Second-order bounds on the dipole moment μ_z of ScF₂

ScF₂ lies in the yz plane, with z pointing from Sc along the bisector of its two equal bonds. It has Sc–F = 1.81 Å and ∠FScF = 118°. Ĥ is the Coulomb Hamiltonian of 17 electrons (22 more are frozen) in 11 orbitals: 7a₁² 4b₂² 8a₁² 5b₂² 1a₂² 9a₁² 3b₁² 6b₂² 10a₁¹ of Hartree–Fock (ROHF) in def2-TZVP, and the lowest 2 of the 5 virtual combinations closest to the MINAO space. Its rounded integrals define a finite-basis problem, not the continuum one. Energies are in Eh, with totals counted from E(ROHF) = −958.881 Eh. The spin-averaged Fock levels are 7a₁ −1.500 (82% on F), 4b₂ −1.471 (77% on F), 8a₁ −0.644 (92% on F), 5b₂ −0.633 (91% on F), 1a₂ −0.617, 9a₁ −0.617, 3b₁ −0.611 (97% on F), 6b₂ −0.603 (99% on F), 10a₁ −0.112 (98% on Sc), 4b₁ 0.112 (98% on Sc) and 11a₁ 0.118 (97% on Sc). Percentages are uncertified weights of orbitals on sets of like atoms and, below, of vectors in excitations i → a of the ROHF determinant (only the largest are listed).

ψ is the lowest of 1391 ²A₁ states (in C₂v), and A is the dipole moment μ_z, Σqz over all charges q, about the centre of nuclear charge (in D). Operators are projected on these states. Enclose ⟨A⟩ in ψ with a width quadratic in the error of the trial states φ: configuration interaction truncated by excitation rank. A sharp floor under the second level may be used. Bounds are rounded outwards. Widths are taken from the printed bounds; other table entries, intermediate steps and diagnostics use unrounded values.

As exceptions, shares of the width and ratios quoted in the text come from the printed numbers. The bound s on the sine of φ's angle to ψ is rounded up.

The one-electron matrix of A has the rounded eigenvalues −3.56, −3.51, −2.32, −2.31, −2.2, −2.06, −0.62, −0.22, 1.95, 2.09, 6.38, and the frozen electrons add 24.83. Filling the unrounded ones from either end with 9 up spins and 8 down spins gives A₋ = −6.8 ≤ A ≤ A₊ = 28.6. The second ²A₁ level (99.7% 10a₁ → 11a₁), rounded down, is β = 0.063. A verified Cholesky factorization of Ĥ − β plus a rank-one term proves that only ψ lies below it (this step needs the whole matrix, and is not timed below). Let E and a be the means in φ, r = (Ĥ − E)φ, σ = ‖r‖ and f = (A − a)φ. By Temple and Eckart, the sine of φ's angle to ψ is at most s = σ/√(σ² + (β − E)²).

For x ⊥ φ, subtracting [Ĥ, |x⟩⟨φ| − |φ⟩⟨x|] from A leaves ⟨A⟩ unchanged since ψ is an eigenstate (the hypervirial theorem). In φ, the mean becomes a′ = a − 2⟨r, x⟩ and the spread ρ = ‖f − Kx‖, where K is Ĥ − E projected off φ. Splitting ψ along and across φ then puts ⟨A⟩ between a′ ∓ 2sρ + s²(A∓ − a′ ∓ 2σ‖x‖), and solving Kx ≈ f removes the term linear in s.

CISD has E = −0.0009 and σ = 0.007375, so s = 0.007375/√(0.007375² + 0.0639²) ≈ 0.115. It has a = −2.390, ‖f‖ = 1.476 and ⟨r, f⟩ = 8.92×10⁻⁵. On f, K has mean 0.52952 and root mean square 0.76628, so the best multiple is x = (0.52952/0.76628²) f = 0.902 f, with ρ = 1.476×√(1 − (0.52952/0.76628)²) ≈ 1.07. With x minimizing ρ among m vectors f, Kf, …:
m | ms | ρ | ‖x‖ | a′ | 2sρ | lower | upper
0 | – | 1.48 | 0 | −2.390 | 0.339 | −2.8 | −1.6
1 | 4 | 1.07 | 1.33 | −2.390 | 0.245 | −2.70 | −1.73
2 | 9 | 0.953 | 2.54 | −2.389 | 0.219 | −2.67 | −1.76
4 | 20 | 0.765 | 5.25 | −2.390 | 0.175 | −2.63 | −1.80
8 | 28 | 0.226 | 15.0 | −2.390 | 0.0519 | −2.51 | −1.92
16 | 40 | 0.00594 | 16.0 | −2.390 | 0.00136 | −2.46 | −1.97
32 | 61 | 4.73×10⁻⁶ | 16.0 | −2.390 | 1.09×10⁻⁶ | −2.46 | −1.97

At m = 16 the bounds are −2.390 − 0.00136 − 0.0131×(4.41 + 0.24) and −2.390 + 0.00136 + 0.0131×(30.99 + 0.24). The two terms in ρ are then 0.56% of the width, against 56% at m = 0. The last x is 99% 10a₁ → 11a₁, and its largest contributions to a′ − a are 4.5×10⁻⁵ (3b₁² 10a₁ → 4b₁² 11a₁), 2.6×10⁻⁵ (9a₁ 3b₁ 10a₁ → 4b₁ 11a₁²) and 2.4×10⁻⁵ (1a₂² 10a₁ → 4b₁² 11a₁).

Diagonalization gives −2.3898, from which these errors are counted. Each row uses the first m within 15% of its best width, and the last column divides its width by 0.0100, the distance from ROHF's −2.3998 to the uncertified true −2.3898 (A₋ or A₊ marks a bound no better than that):
φ | dimension | σ | s | error of a | of the last a′ | width at m = 0 | m used | lower | upper | relative width
ROHF | 1 | 0.0403 | 0.540 | −0.010 | −0.0049 | 15 | 1 | −5 | 8 | 1300
CIS | 13 | 0.0403 | 0.539 | −0.011 | −0.0048 | 15 | 1 | −5 | 8 | 1300
CISD | 123 | 0.00738 | 0.115 | −0.00027 | −6.6×10⁻⁵ | 1.2 | 16 | −2.46 | −1.97 | 49
CISDT | 534 | 0.000564 | 0.00884 | −2.0×10⁻⁶ | −2.1×10⁻⁷ | 0.056 | 16 | −2.3903 | −2.3872 | 0.31

From CIS to CISDT, s falls 61-fold, the plain width 270-fold and the corrected one 4200-fold. The ROHF value, −2.39982, is first excluded by CISDT, and that proves that correlation in this space raises ⟨A⟩ by 0.0095 to 0.0127 D. ⟨A⟩ is negative, as CISD is the first to prove.

Changing ∠FScF from 118°, with new orbitals, CISDT gives:
∠FScF | ROHF | range | s | m | ρ | a′ | lower | upper
140° | −1.226 | [−4.8, 21.8] | 0.0047 | 32 | 4.1×10⁻⁶ | −1.22667 | −1.22675 | −1.22618
160° | −0.47 | [−3.1, 14.3] | 0.0027 | 32 | 6.9×10⁻⁶ | −0.47047 | −0.47049 | −0.47036

So ⟨A⟩ rises at each step from 118° to 160°.